Building the Kantorovich potential of four atoms on 7 sites of a honeycomb lattice

A finite lattice model has four atoms, at most one per site. Along two unit vectors at 60°, the sites are A (1,0), B (2,0), C (0,1), D (2,1), E (0,2), F (1,2), G (1,3):

   A B
  C   D
   E F
      G

The soft-core pair energy 100/(1 + r⁶/64) is rounded to w = 98, 70, 50, 16, 8 at squared distances r² = 1, 3, 4, 7, 9. The mean occupations are ρ = A 0.4, B 0.4, C 0.4, D 0.5, E 0.5, F 0.85, G 0.95. A plan is a mixture of configurations (lists of occupied sites) with these means, and V is the least mean repulsion of any plan. No quantum state with these occupations has less.

The pair energies are
   B  C  D  E  F  G
A 98 98 70 70 50  8
B    70 98 50 70 16
C       50 98 70 16
D          70 98 70
E             98 70
F                98

Given any potential u on the sites, call a configuration's repulsion minus its sum of u its net energy. If c is the lowest of the 35 net energies, averaging gives V ≥ c + Σ u_i ρ_i. Start from the Hartree potential Σ_{j≠i} w_ij ρ_j, rounded: u = A 199, B 216, C 216, D 272, E 272, F 267, G 169. The lowest are BDEG, CDEG, with c = 374 − 216 − 272 − 272 − 169 = −555, so V ≥ −555 + 911.9 = 356.9.

If every lowest configuration has at most k atoms in a set S, but ρ(S) > k, raising u on S by δ gains δ(ρ(S) − k), until a fuller configuration ties. Each step scans many sets for an S with a large gain. It lists the configurations that are lowest, then one that ties with them soonest and its present net energy.
1. S = FG has ρ = 1.8 but gets 1 from BDEG, CDEG. BCFG has 2 there, at 340 − 216 − 216 − 267 − 169 = −528, so δ = 27. Now u = (199, 216, 216, 272, 272, 294, 196), c = −582, V ≥ 378.5.
2. S = AFG has ρ = 2.2 but gets at most 2 from BCFG, BDEG, CDEG. ADFG has 3 there, at 394 − 199 − 272 − 294 − 196 = −567, so δ = 15. Now u = (214, 216, 216, 272, 272, 309, 211), c = −612, V ≥ 381.5.
3. S = BDEFG has ρ = 3.2 but gets 3 from ADFG, AEFG, BCFG. BEFG has 4 there, at 402 − 216 − 272 − 309 − 211 = −606, so δ = 6. Now u = (214, 222, 216, 278, 278, 315, 217), c = −630, V ≥ 382.7.
4. S = CDEFG has ρ = 3.2 but gets 3 from ADFG, AEFG, BCFG, BEFG. CDFG has 4 there, at 402 − 216 − 278 − 315 − 217 = −624, so δ = 6. Now u = (214, 222, 222, 284, 284, 321, 223), c = −648, V ≥ 383.9.
5. S = ABCDE has ρ = 2.2 but gets 2 from ADFG, AEFG, BCFG, BEFG, CDFG. ADEF has 3 there, at 456 − 214 − 284 − 284 − 321 = −647, so δ = 1. Now u = (215, 223, 223, 285, 285, 321, 223), c = −650, V ≥ 384.1.

The lowest configurations can now be mixed into ρ, and such a plan attains the bound:
probability | configuration | repulsion | sum of u
0.2 | BCFG | 70 + 70 + 16 + 70 + 16 + 98 = 340 | 990
0.2 | BEFG | 50 + 70 + 16 + 98 + 70 + 98 = 402 | 1052
0.2 | CDFG | 50 + 70 + 16 + 98 + 70 + 98 = 402 | 1052
0.15 | ADEG | 70 + 70 + 8 + 70 + 70 + 70 = 358 | 1008
0.1 | ADFG | 70 + 50 + 8 + 98 + 70 + 98 = 394 | 1044
0.1 | AEFG | 70 + 50 + 8 + 98 + 70 + 98 = 394 | 1044
0.05 | ADEF | 70 + 70 + 50 + 70 + 98 + 98 = 456 | 1106
Hence V = 0.2·340 + 0.2·402 + 0.2·402 + 0.15·358 + 0.1·394 + 0.1·394 + 0.05·456 = 384.1, which is 71.9 below the mean field, Σ_{i<j} w_ij ρ_i ρ_j ≈ 456. Relative to that 71.9, the gap was 38% initially, 7.8% after step 1, 1.9% after step 3 and 0.28% after step 4.